Diamagnetism and the Landau bound combined

(a) A particle in the plane has H = Π² + V, where Π = p − A and ħ = 2m = 1. The field curl A is B = 3r + 2, and V = r²/2 − 1/r. Enclose its lowest energy E₀ over all angular momenta.
(b) As in (a), with B = 3r + 6.

Bounds are rounded outwards (lower ones down, upper ones up). Gaps and percentages come from the rounded numbers as printed.

(a) As [Π₁, Π₂] = iB, Π² − B is a square. By the diamagnetic inequality also Π² ≥ div W − W² for any radial field W, with div W = W′ + W/r. Mixing them in shares θ and 1 − θ gives H ≥ U = V + θB + (1 − θ)(div W − W²).

θ = 0 with W = r/3 + 1 has
  U = r²/2 − 1/r + (−r²/9 − 2r/3 − 1/3 + 1/r) = 7r²/18 − 2r/3 − 1/3
  U + 5/8 = 7r²/18 − 2r/3 + 7/24 = (7/18)(r − 6/7)² + 1/168 ≥ 0
so E₀ ≥ −5/8 > −0.63.

θ = 1/3 with W = r/2 + 3/2 has
  U = r²/2 − 1/r + (1/3)(3r + 2) + (2/3)(−r²/4 − 3r/2 − 5/4 + 3/(2r)) = r²/3 − 1/6
  U + 1/6 = r²/3 ≥ 0
so E₀ ≥ −1/6 > −0.17.

Upper bound. Take A azimuthal, of size r² + r. Radial states see the potential r⁴ + 2r³ + 3r²/2 − 1/r. The state ψ = e^(−a²r²/2) has ⟨rⁿ⁺²⟩/⟨rⁿ⟩ = (n + 2)/(2a²) and ⟨r⟩ = √π/(2a), and kinetic energy a². So ⟨H⟩ = a² + 2/a⁴ + 3√π/(2a³) + 3/(2a²) − √π·a, which has a minimum near a = 1.78, and a = 5/3 gives E₀ ≤ 25/9 + 162/625 + 81√π/250 + 27/50 − 5√π/3 < 1.20.

So −0.17 ≤ E₀ ≤ 1.20, a gap of 31% of ⟨Π²⟩ (4.36). Numerically (uncertified) E₀ ≈ 1.023. On the same scale the lower bounds −0.63 and −0.17 miss it by 38% and 27%, and the upper by 4.1%.

(b) θ = 0 with W = 1 has
  U = r²/2 − 1/r + (1/r − 1) = r²/2 − 1
  U + 1 = r²/2 ≥ 0
so E₀ ≥ −1.

θ = 1/2 with W = 2r/3 + 2 has
  U = r²/2 − 1/r + (1/2)(3r + 6) + (1/2)(−4r²/9 − 8r/3 − 8/3 + 2/r) = 5r²/18 + r/6 + 5/3
  U − 5/3 = 5r²/18 + r/6 ≥ 0
so E₀ ≥ 5/3 > 1.66.

Upper bound. Take A azimuthal, of size r² + 3r. Radial states see the potential r⁴ + 6r³ + 19r²/2 − 1/r. The state ψ = e^(−a²r²/2) has ⟨rⁿ⁺²⟩/⟨rⁿ⟩ = (n + 2)/(2a²) and ⟨r⟩ = √π/(2a), and kinetic energy a². So ⟨H⟩ = a² + 2/a⁴ + 9√π/(2a³) + 19/(2a²) − √π·a, which has a minimum near a = 2.25, and a = 7/3 gives E₀ ≤ 49/9 + 162/2401 + 243√π/686 + 171/98 − 7√π/3 < 3.75.

So 1.66 ≤ E₀ ≤ 3.75, a gap of 27% of ⟨Π²⟩ (7.81). Numerically (uncertified) E₀ ≈ 3.591. On the same scale the lower bounds −1.00 and 1.66 miss it by 59% and 25%, and the upper by 2.0%.